A lower bound worked in full for nitroketene (C₂HNO₃) with N–O3 at 2.4 Å, (4e, 4o)

The model geometry is planar Cs, with these bond lengths in Å: C1–O1 1.15; C1–C2 1.31; C2–N 1.43; N–O2 1.21; N–O3 1.21; C2–H 1.08. Angles: O1–C1–C2 180°, C1–C2–N 124°, O2–N–C2 116°, O3–N–C2 118°, H–C2–N 115°. Dihedral: C1–C2–N–O2 180°. From there N–O3 is set to 2.4 Å, the pieces moving rigidly. H is the Coulomb Hamiltonian of 4 electrons in the 4 natural orbitals of a ¹A′ CASSCF/6-31G solution, with 20 inner orbitals (17 a′, 3 a″) kept full.

Orbitals (Cs labels; main atomic weights):
1 (a′): mixed; O3 2p 52%, O2 2p 38%
2 (a″): mixed π; O3 2p 52%, N 2p 34%
3 (a″): π*(N–O); O3 2p 48%, N 2p 36%
4 (a′): σ*(N–O3); O3 2p 46%, O2 2p 34%

With E_pq = Σ_σ a†_pσ a_qσ, and leaving out the constant energy of the nuclei and inner orbitals, H = Σ h_pq E_pq + ½ Σ (pq|rs)(E_pq E_rs − δ_qr E_ps). The integrals below, rounded to whole millihartrees (mEh), define this finite model, whose lower bounds say nothing about the continuum. Those not related to them by permutation symmetry are zero.
h₁₁ = −1588, h₂₂ = −1515, h₃₃ = −1492, h₄₄ = −1531, h₁₄ = 218, h₂₃ = 262
(11|11) = 458, (22|22) = 440, (33|33) = 446, (44|44) = 464, (11|22) = 391, (11|33) = 391, (11|44) = 459, (22|33) = 443, (22|44) = 402, (33|44) = 404
(12|12) = 14, (13|13) = 13, (14|14) = 268, (23|23) = 245, (24|24) = 16, (34|34) = 17
(11|14) = −52, (11|23) = −72, (12|13) = −7, (12|24) = −6, (12|34) = 15, (13|24) = 14, (13|34) = −6, (14|22) = −84, (14|23) = 201, (14|33) = −78, (14|44) = −52, (22|23) = −73, (23|33) = −65, (23|44) = −63, (24|34) = −5

Enclose its lowest singlet energy E by a trial state and a certificate short enough to check.

Energy bounds are rounded outwards (lower ones down, upper ones up), and floors on eigenvalues and the certificate's constant are rounded down. Gaps come from the printed energies.

The determinant Φ with occupations |2200⟩ has E₀ = 2h₁₁ + 2h₂₂ + (11|11) + (22|22) + 4(11|22) − 2(12|12) = −3772. These orthogonal functions have its spin:
E₄₂²Φ/2, with coupling to Φ (24|24) = 16, lies −2h₂₂ + 2h₄₄ − (22|22) + (44|44) − 4(11|22) + 4(11|44) + 2(12|12) − 2(14|14) = −244 above it
E₃₁E₄₂Φ, with squared norm 4 and coupling to Φ 4(13|24) − 2(14|23) = −346
E₃₁²E₄₂²Φ/4, with coupling to Φ 0
E₃₂²Φ/2, with coupling to Φ (23|23) = 245
E₄₁²Φ/2, with coupling to Φ (14|14) = 268
On Φ and these, H − E₀ has the lower triangle [0; 16, −244; −346, 26, −428; 0, 13, −346, 218; 245, 17, −432, 268, 54; 268, 14, −432, 245, 0, 160]. The coefficients 1, 0.06, −0.21, 0.67, −1.07, −0.89 give E ≤ −3772 − 1525.4238/3.5659 ≤ −4199.78. Full CI, which is numerically exact, gives E ≤ −4215.993, so the correlation energy E₀ − E is 443.993 mEh.

On 4 electrons, H is a sum over pairs of K = (h + h′)/3 + v, where h and h′ act on the pair's two electrons and v is their repulsion. A singlet has on average 3 singlet and 3 triplet pairs. Each costs at least K's lowest eigenvalue for its spin (the D condition). The normalized pair 11 has 2×(−1588)/3 + 458 = −600.7, and 12 has (−1588 − 1515)/3 + 391 ± 14. Here are K's blocks, as rounded lower triangles, each with a floor on its eigenvalues that was proved by exact elimination.
Singlet 11, 14, 22, 23, 33, 44: [−600.7; 29.2, −312.7; 14.0, −8.5, −570.0; −9.9, 29.0, 20.3, −314.3; 13.0, −8.5, 245.0, 31.6, −548.7; 268.0, 29.2, 16.0, −7.1, 17.0, −556.7] ≥ −847.7
Singlet 12, 13, 24, 34: [−629.3; 8.3, −622.7; −17.3, 216.0, −597.3; 215.0, −11.3, 19.3, −586.7] ≥ −853.1
Triplet 12, 13, 24, 34: [−657.3; 22.3, −648.7; 5.3, −186.0, −629.3; −187.0, −0.7, 29.3, −620.7] ≥ −854.1
Triplet 14, 23: [−848.7; 1.0, −804.3] ≥ −848.8
So E ≥ −3×853.1 − 3×854.1 = −5121.6, a gap of 204% of the correlation energy.

Holes give the Q condition. The full shell has the Fock elements F₁₁ = −1588 + 458 + 2×391 − 14 + 2×391 − 13 + 2×459 − 268 = 1057, F₂₂ = −1515 + 440 + 2×391 − 14 + 2×443 − 245 + 2×402 − 16 = 1122, F₃₃ = −1492 + 446 + 2×391 − 13 + 2×443 − 245 + 2×404 − 17 = 1155, F₄₄ = −1531 + 464 + 2×459 − 268 + 2×402 − 16 + 2×404 − 17 = 1162, F₁₄ = −198 and F₂₃ = −134, and the energy tr(h + F) = −1630. Its 4 holes have −F for h and the same repulsion, and form 3 singlet and 3 triplet pairs.
Singlet 11, 14, 22, 23, 33, 44: [−246.7; 19.8, −12.7; 14.0, −8.5, −308.0; −9.9, 29.0, −40.1, −71.0; 13.0, −8.5, 245.0, −28.8, −324.0; 268.0, 19.8, 16.0, −7.1, 17.0, −310.7] ≥ −561.4
Singlet 12, 13, 24, 34: [−321.3; −34.3, −333.3; −24.0, 216.0, −343.3; 215.0, −18.0, −23.3, −351.3] ≥ −561.0
Triplet 12, 13, 24, 34: [−349.3; −20.3, −359.3; 12.0, −186.0, −375.3; −187.0, 6.0, −13.3, −385.3] ≥ −562.2
Triplet 14, 23: [−548.7; 1.0, −561.0] ≥ −561.1
So E ≥ −1630 − 3×561.4 − 3×562.2 = −5000.8, a gap of 177%.

Subtracting squares first does better. Let γ_pq = ⟨E_pq⟩ and Γ_pq,rs = Σ_στ ⟨a†_pσ a†_qτ a_sτ a_rσ⟩ = Γ_qp,sr = Γ_rs,pq in a real state, so that ⟨H⟩ = Σ h_pq γ_pq + ½ Σ (pr|qs) Γ_pq,rs. ‖B‖² is ⟨B†B⟩ summed over any spin components, and P†_pq = a†_p↑a†_q↓ + a†_q↑a†_p↓ (one term if p = q).
s₁ = ‖E₁₄ + 0.78E₄₁ + 0.76E₂₃ + 0.74E₃₂‖² = 0.6084γ₁₁ + 0.5476γ₂₂ + 0.5776γ₃₃ + γ₄₄ + 1.6084Γ₁₄,₄₁ + 1.1252Γ₂₃,₃₂ + 1.56Γ₁₁,₄₄ + 2.6656Γ₁₂,₄₃ + 2.6744Γ₁₃,₄₂ + 1.1248Γ₂₂,₃₃
s₂ = ‖P†₂₂ − 0.99P†₂₃ + 0.94P†₃₃ − 0.61P†₁₄‖² = 4.588 − 0.3721γ₁₁ − 1.9801γ₂₂ − 1.8637γ₃₃ − 0.3721γ₄₄ + 3.8412γ₂₃ + 0.3721Γ₁₄,₁₄ + 0.3721Γ₁₄,₄₁ + 0.5Γ₂₂,₂₂ + 0.9801Γ₂₃,₂₃ + 0.9801Γ₂₃,₃₂ + 0.4418Γ₃₃,₃₃ − 1.22Γ₁₄,₂₂ + 1.2078Γ₁₄,₂₃ + 1.2078Γ₁₄,₃₂ − 1.1468Γ₁₄,₃₃ − 1.98Γ₂₂,₂₃ + 0.94Γ₂₂,₃₃ − 1.8612Γ₂₃,₃₃
s₃ = ‖P†₁₁ + 0.92P†₄₄ + 0.39P†₁₄‖² = 2.1506 − 1.1521γ₁₁ − 0.9985γ₄₄ − 1.4976γ₁₄ + 0.5Γ₁₁,₁₁ + 0.1521Γ₁₄,₁₄ + 0.1521Γ₁₄,₄₁ + 0.4232Γ₄₄,₄₄ + 0.78Γ₁₁,₁₄ + 0.92Γ₁₁,₄₄ + 0.7176Γ₁₄,₄₄
s₄ = ‖P†₁₄ − 0.26P†₄₄ − 0.14P†₁₁‖² = 2.0872 − 1.0196γ₁₁ − 1.0676γ₄₄ + 0.8γ₁₄ + 0.0098Γ₁₁,₁₁ + Γ₁₄,₁₄ + Γ₁₄,₄₁ + 0.0338Γ₄₄,₄₄ − 0.28Γ₁₁,₁₄ + 0.0364Γ₁₁,₄₄ − 0.52Γ₁₄,₄₄

In ⟨H⟩ − 138.3s₁ − 32s₂ − 34.2s₃ − 16.3s₄, these coefficients change:
constant: −4.588×32 − 2.1506×34.2 − 2.0872×16.3 ≥ −254.39
γ₁₁: −1588 − 0.6084×138.3 + 0.3721×32 + 1.1521×34.2 + 1.0196×16.3 ≈ −1604.21
γ₂₂: −1515 − 0.5476×138.3 + 1.9801×32 ≈ −1527.37
γ₃₃: −1492 − 0.5776×138.3 + 1.8637×32 ≈ −1512.24
γ₄₄: −1531 − 138.3 + 0.3721×32 + 0.9985×34.2 + 1.0676×16.3 ≈ −1605.84
γ₁₄: 436 + 1.4976×34.2 − 0.8×16.3 ≈ 474.18
γ₂₃: 524 − 3.8412×32 ≈ 401.08
Γ₁₁,₁₁: 229 − 0.5×34.2 − 0.0098×16.3 ≈ 211.74
Γ₁₄,₁₄: 459 − 0.3721×32 − 0.1521×34.2 − 16.3 ≈ 425.59
Γ₁₄,₄₁: 268 − 1.6084×138.3 − 0.3721×32 − 0.1521×34.2 − 16.3 ≈ 12.15
Γ₂₂,₂₂: 220 − 0.5×32 = 204
Γ₂₃,₂₃: 443 − 0.9801×32 ≈ 411.64
Γ₂₃,₃₂: 245 − 1.1252×138.3 − 0.9801×32 ≈ 58.02
Γ₃₃,₃₃: 223 − 0.4418×32 ≈ 208.86
Γ₄₄,₄₄: 232 − 0.4232×34.2 − 0.0338×16.3 ≈ 216.98
Γ₁₁,₁₄: −104 − 0.78×34.2 + 0.28×16.3 ≈ −126.11
Γ₁₁,₄₄: 268 − 1.56×138.3 − 0.92×34.2 − 0.0364×16.3 ≈ 20.19
Γ₁₂,₄₃: 402 − 2.6656×138.3 ≈ 33.35
Γ₁₃,₄₂: 402 − 2.6744×138.3 ≈ 32.13
Γ₁₄,₂₂: −12 + 1.22×32 = 27.04
Γ₁₄,₂₃: 30 − 1.2078×32 ≈ −8.65
Γ₁₄,₃₂: 28 − 1.2078×32 ≈ −10.65
Γ₁₄,₃₃: −12 + 1.1468×32 ≈ 24.7
Γ₁₄,₄₄: −104 − 0.7176×34.2 + 0.52×16.3 ≈ −120.07
Γ₂₂,₂₃: −146 + 1.98×32 = −82.64
Γ₂₂,₃₃: 245 − 1.1248×138.3 − 0.94×32 ≈ 59.36
Γ₂₃,₃₃: −130 + 1.8612×32 ≈ −70.44
Sharing each, unrounded, among its equal moments gives new integrals, and a new K.
Singlet 11, 14, 22, 23, 33, 44: [−645.99; 22.59, −632.28; 14.00, 19.12, −610.25; −9.90, −9.65, 36.10, −543.55; 13.00, 17.46, 59.36, 44.73, −590.44; 20.19, 26.87, 16.00, −7.07, 17.00, −636.61] ≥ −662.87
Singlet 12, 13, 24, 34: [−638.86; −12.15, −634.82; −10.97, 31.07, −626.40; 30.67, −4.97, −1.15, −618.36] ≥ −662.86
Triplet 12, 13, 24, 34: [−666.86; 1.85, −660.82; −1.03, −1.07, −658.40; −2.67, −7.03, 8.85, −652.36] ≥ −667.45
Triplet 14, 23: [−656.58; 1.00, −659.59] ≥ −659.90
So E ≥ −254.39 − 3×662.87 − 3×667.45 = −4245.35, a gap of 6.6%, and with the short trial state −4245.35 ≤ E ≤ −4199.78.

What each square buys, with the weights optimized afresh each time:
square | E ≥ with those up to it | E ≥ with all but it
s₁ | −4378.8 | −4966
s₂ | −4289.4 | −4350.3
s₃ | −4259.7 | −4276.8
s₄ | −4245.3 | −4259.7

A semidefinite program over all squares of aa, a†a† and a†a (DQG) certifies −4218.59 (a gap of 0.58%, in 0.06 s). Adding T1 and T2′, the sums of two squares of cubic operators whose three-electron terms cancel, gives −4216.083 (a gap of 0.020%, in 0.2 s).